Lowest energy at 3 flux quanta per cell in a rectangular lattice with plane group pg

A spinless charge in the infinite plane has H = (−i∇ − A)² + V, with

V = 0.6 C₁ + 0.5 C₂ − 0.6 C₃
C₁ = sin x sin y
C₂ = sin x cos y
C₃ = sin 2x cos y

The coordinates are the phases bᵢ·r of the cell's reciprocal basis, so ∇² = ∂x² + 2∂y², with energies in units of ħ²b₁²/2m. Reciprocal vectors G = (h, j) have integer entries, and |G|² = h² + 2j². Lengths are in units of 1/b₁. The field B = curl A is uniform, and B times the cell's area is 2π × 3. Bound the bottom E₀ of the spectrum.

Bounds are rounded outwards (lower ones down, upper ones up) unless marked ≈, and the factors exp(−X/2) and √(1 − exp(−X)) below are rounded up. Percentages come from the printed numbers.

The cell's area is 4π²/√2, so B ≈ 0.6752372, and without V the Landau levels are (2n + 1)B. Term by term V ≥ −(0.6×1 + 0.5×1 + 0.6×1) = −1.7, and subdividing the cell proves V ≥ v = −1.1. Hence E₀ ≥ B + v ≥ −0.425. By the diamagnetic inequality, E₀ is also at least its value with no field, which plane waves put above −0.066. To mix the two, let K = (−i∇ − A)² ≥ B and write H = 0.7K + (0.3K + V). The bracket is at least the bottom of −0.3∇² + V, which plane waves put above −0.218. So E₀ ≥ 0.7B − 0.218 ≥ 0.254, better than either.

Let P project on the lowest Landau level. It turns a wave exp(iG·r) into exp(−X/2) times a unitary, with X = |G|²/2B. These are the waves of V and V²:

wave | G² | sum of coefficients' sizes ≤ | X | exp(−X/2) ≤
C₁ | 3 | 1 | 2.22 | 0.330
C₂ | 3 | 1 | 2.22 | 0.330
C₃ | 6 | 1 | 4.44 | 0.109
C₄ = cos x | 1 | 1 | 0.740 | 0.691
C₅ = cos 2x | 4 | 1 | 2.96 | 0.228
C₆ = cos 2y | 8 | 1 | 5.92 | 0.052
C₇ = sin 2y | 8 | 1 | 5.92 | 0.052
C₈ = cos 3x | 9 | 1 | 6.66 | 0.036
C₉ = cos x cos 2y | 9 | 1 | 6.66 | 0.036
C₁₀ = cos x sin 2y | 9 | 1 | 6.66 | 0.036
C₁₁ = cos 2x cos 2y | 12 | 1 | 8.89 | 0.012
C₁₂ = cos 2x sin 2y | 12 | 1 | 8.89 | 0.012
C₁₃ = cos 4x | 16 | 1 | 11.8 | 0.003
C₁₄ = cos 3x cos 2y | 17 | 1 | 12.6 | 0.002
C₁₅ = cos 3x sin 2y | 17 | 1 | 12.6 | 0.002
C₁₆ = cos 4x cos 2y | 24 | 1 | 17.8 | 0.001

So ‖PVP‖ ≤ 0.6×0.33 + 0.5×0.33 + 0.6×0.109 = 0.4284. Each wave leaks out of the level with amplitude √(1 − exp(−X)), so the squared coupling to higher levels is at most (0.6×0.945 + 0.5×0.945 + 0.6×0.995)² ≤ 2.679. It's also at most ‖PV²P‖, and
V² = 0.2425 − 0.15 C₄ − 0.1525 C₅ + 0.0625 C₆ + 0.15 C₇ + 0.15 C₈ − 0.15 C₉ − 0.18 C₁₀ + 0.0275 C₁₁ − 0.15 C₁₂ − 0.09 C₁₃ + 0.15 C₁₄ + 0.18 C₁₅ − 0.09 C₁₆
makes that at most 0.2425 + 0.15×0.691 + 0.1525×0.228 + 0.0625×0.052 + 0.15×0.052 + 0.15×0.036 + 0.15×0.036 + 0.18×0.036 + 0.0275×0.012 + 0.15×0.012 + 0.09×0.003 + 0.15×0.002 + 0.18×0.002 + 0.09×0.001 ≤ 0.413. The two blocks of H are at least B − 0.4284 ≥ 0.2468 and 3B + v ≥ 0.9257. The 2×2 matrix with that diagonal and squared coupling 0.413 gives E₀ ≥ −0.141, which is no improvement. From above, the level's Gaussian state damps each wave by exp(−X). Centred at (1/2, 4/3)π, where C₁ ≈ −0.87, C₂ ≈ −0.50 and C₃ ≈ 0, it gives E₀ ≤ 0.592.

The unitaries for (1, 0) and (0, 1) commute up to exp(±2πi × 1/3), so they reduce to 3×3 clock and shift matrices, times phases exp(iθ₁) and exp(iθ₂). Now let P keep N levels. At each θ, Ritz's method gives an upper bound. Any E < (2N + 1)B + v is a lower one if no eigenvalue falls below it on subtracting [PV²P − (PVP)²]/[(2N + 1)B + v − E] (Schur). The best state's energy is stationary in θ, so a grid of half-spacing δ misses it by at most ½Σ|V(G)|(|h| + |j|)²δ² ≈ 4.26δ², an allowance that the lower bounds include.

N | (2N + 1)B + v | E₀ ≥ | E₀ ≤ | width/(B − E₀) | allowance for θ | time
1 | 0.93 | 0.178 | 0.485 | 126% | 0.0016 | 1.5 s
2 | 2.28 | 0.363 | 0.475 | 46% | 0.0016 | 0.9 s
4 | 4.98 | 0.423 | 0.452 | 12% | 0.00018 | 2.1 s
8 | 10.38 | 0.4312 | 0.4324 | 0.49% | 2.0×10⁻⁵ | 3.7 s
20 | 26.58 | 0.431464 | 0.431486 | 0.0090% | 2.0×10⁻⁵ | 11 s

So 0.431464 ≤ E₀ ≤ 0.431486, and the lattice lowers the energy by between 0.243751 and 0.243774. The lowest level's upper bound alone finds 78% of the proved 0.243751. At other fields:

flux quanta | B | E₀ | B − E₀
0 | 0 | [−0.066, −0.065] | [0.065, 0.066]
2 | 0.4502 | [0.250, 0.251] | [0.199, 0.201]
3 | 0.6752372 | [0.431464, 0.431486] | [0.243751, 0.243774]
6 | 1.3505 | [0.964, 0.966] | [0.384, 0.387]